Making a bootstrap see the offset charge of a circuit of four Josephson junctions on three islands

Superconducting islands 1, 2 and 3 and the ground, 0, are joined by the junctions 1–0 (area 0.5), 1–3 (flux phase π), 2–0 and 3–0 (area 2). A junction of the default area, 1, has capacitance C and Josephson energy 1, in units of e²/2C. A further capacitance 2C joins 1–2. H = 4(n − g)ᵀc⁻¹(n − g) + V, where c is the capacitance matrix in units of C, nⱼ = −i ∂/∂φⱼ counts Cooper pairs, with no cut-off, the offset charges are g = (0.4, 0.5, 0.25), and
  V = −0.5 cos φ₁ − cos φ₂ − 2 cos φ₃ + cos(φ₁ − φ₃).
Bound the ground energy E₀.

Bounds, including those on the charging energy, ε and the shift, are rounded outwards (lower ones down, upper ones up). Gaps and percentages come from the printed numbers.

Here c = [3.5, −2, −1; −2, 3, 0; −1, 0, 3], so the charging energy at g = 0 is (72n₁² + 96n₁n₂ + 48n₁n₃ + 76n₂² + 32n₂n₃ + 52n₃²)/33. With the offsets it is (7200n₁² + 9600n₁n₂ + 4800n₁n₃ + 7600n₂² + 3200n₂n₃ + 5200n₃² − 11760n₁ − 12240n₂ − 6120n₃ + 6177)/3300. With uⱼ = exp(iφⱼ), n − g has the same commutators as n, so squares alone can't prove more than the ground energy at g = 0. But charges are integers, which makes each of these products P nonnegative:
  n₁(n₁ − 1), n₂(n₂ − 1), n₃(n₃ − 1), (n₁ + n₂)(n₁ + n₂ − 1), (n₁ + n₃)(n₁ + n₃ − 1), (n₂ + n₃)(n₂ + n₃ − 1), (n₁ − n₃)(n₁ − n₃ − 1), (n₁ − n₂)(n₁ − n₂ + 1), (n₂ − n₃)(n₂ − n₃ − 1), (n₁ + n₂ + n₃ − 1)(n₁ + n₂ + n₃ − 2)

Subtracting
  0.5n₁(n₁ − 1) + 0.7n₂(n₂ − 1)
leaves the charging energy (5550n₁² + 9600n₁n₂ + 4800n₁n₃ + 5290n₂² + 3200n₂n₃ + 5200n₃² − 10110n₁ − 9930n₂ − 6120n₃ + 6177)/3300, which is at least 0.2867 for all real n. Its offset can only raise the energy, so E₀ ≥ 0.2867 + min ε, where ε is the local energy of any exp F under (555n₁² + 960n₁n₂ + 480n₁n₃ + 529n₂² + 320n₂n₃ + 520n₃²)/330 + V. Take
  F = 0.14 cos φ₁ + 0.4 cos φ₂ + 0.62 cos φ₃ − 0.3 cos(φ₁ − φ₃)
  ∂₁F = −0.14 sin φ₁ + 0.3 sin(φ₁ − φ₃)
  ∂₂F = −0.4 sin φ₂
  ∂₃F = −0.62 sin φ₃ − 0.3 sin(φ₁ − φ₃)
  ε = (−174478 − 35220 cos φ₁ − 118400 cos φ₂ − 324370 cos φ₃ + 5439 cos 2φ₁ + 26880 cos(φ₁ + φ₂) + 20832 cos(φ₁ + φ₃) + 130668 cos(φ₁ − φ₃) − 26880 cos(φ₁ − φ₂) + 42320 cos 2φ₂ + 39680 cos(φ₂ + φ₃) − 39680 cos(φ₂ − φ₃) + 99944 cos 2φ₃ − 13230 cos(2φ₁ − φ₃) − 38400 cos(φ₁ + φ₂ − φ₃) − 52080 cos(φ₁ − 2φ₃) + 38400 cos(φ₁ − φ₂ − φ₃) + 26775 cos(2φ₁ − 2φ₃))/330000
A sum of squares proves ε ≥ −1.72, so E₀ ≥ −1.4333. On the charge states (0, 0, 0), (0, 0, 1), (0, 1, −1), (0, 1, 0), (0, 1, 1), (1, 0, 0),
  H = [2059/1100, −1, 0, −0.5, 0, −0.25; −1, 5257/3300, 0, 0, −0.5, 0.5; 0, 0, 3219/1100, −1, 0, 0; −0.5, 0, −1, 1537/3300, −1, 0; 0, −0.5, 0, −1, 347/300, 0; −0.25, 0.5, 0, 0, 0, 0.49],
and the vector (0.32, 0.3, 0.28, 1, 0.65, −0.07) gives E₀ ≤ −0.62.

Level L imposes ⟨O†O⟩ ≥ 0 on products of up to L of V's exponentials, or up to L − 1 and one charge, and ⟨O†PO⟩ ≥ 0 on products of up to L − 1. The duals are checked exactly. The gap is the distance to the best upper bound, relative to the shift E₀(g) − E₀(0) ≈ 0.261.

L | free moments | lower bound without P | with P | gap | seconds
1 | 38 | −1.52 | −1.36 | 1.7 | 0.04
2 | 340 | −1.2043 | −0.9720 | 0.21 | 5

A trial state with all |nⱼ| ≤ 9 gives E₀ ≤ −0.917. At g = 0, the last bound without P and a similar trial state put E₀(0) in [−1.2043, −1.1777], so the shift lies in [0.2057, 0.2873]. At level 2 the heaviest term with P is about 0.72 O†PO, with P = n₂(n₂ − 1) and O ≈ 1 − 0.1u₂ + 0.1u₃ − 0.1u₂⁻¹ − 0.1u₁u₃⁻¹ + 0.1u₁⁻¹u₃, rounded to tenths and without any smaller terms.

kept at level 2 (selected cases) | lower bound | part of the full gain
no P | −1.2043 | 0%
only ⟨P⟩ ≥ 0 | −1.0553 | 64.1%
only single islands' P | −0.9772 | 97.8%
only P = n₁(n₁ − 1) | −1.0642 | 60.3%
only P = n₂(n₂ − 1) | −1.0651 | 59.9%
only P = n₃(n₃ − 1) | −1.1948 | 4.1%
only P = (n₁ + n₂)(n₁ + n₂ − 1) | −1.1969 | 3.2%
only P = (n₁ + n₃)(n₁ + n₃ − 1) | −1.1847 | 8.4%
only P = (n₂ + n₃)(n₂ + n₃ − 1) | −1.2021 | 0.9%
only P = (n₁ + n₂ + n₃ − 1)(n₁ + n₂ + n₃ − 2) | −1.2041 | 0.09%
everything | −0.9720 | 100%

The last optimum without P has ⟨n⟩ = g, and its least ⟨P⟩ is ⟨n₁(n₁ − 1)⟩ = −0.19, which no integer charge allows.

As the first offset varies, with the products P shifted to follow it:

g₁ | E₀, from level 2 and a trial state
0 | [−1.011, −0.969]
0.2 | [−1.000, −0.958]
0.6 | [−0.978, −0.925]
0.8 | [−1.006, −0.962]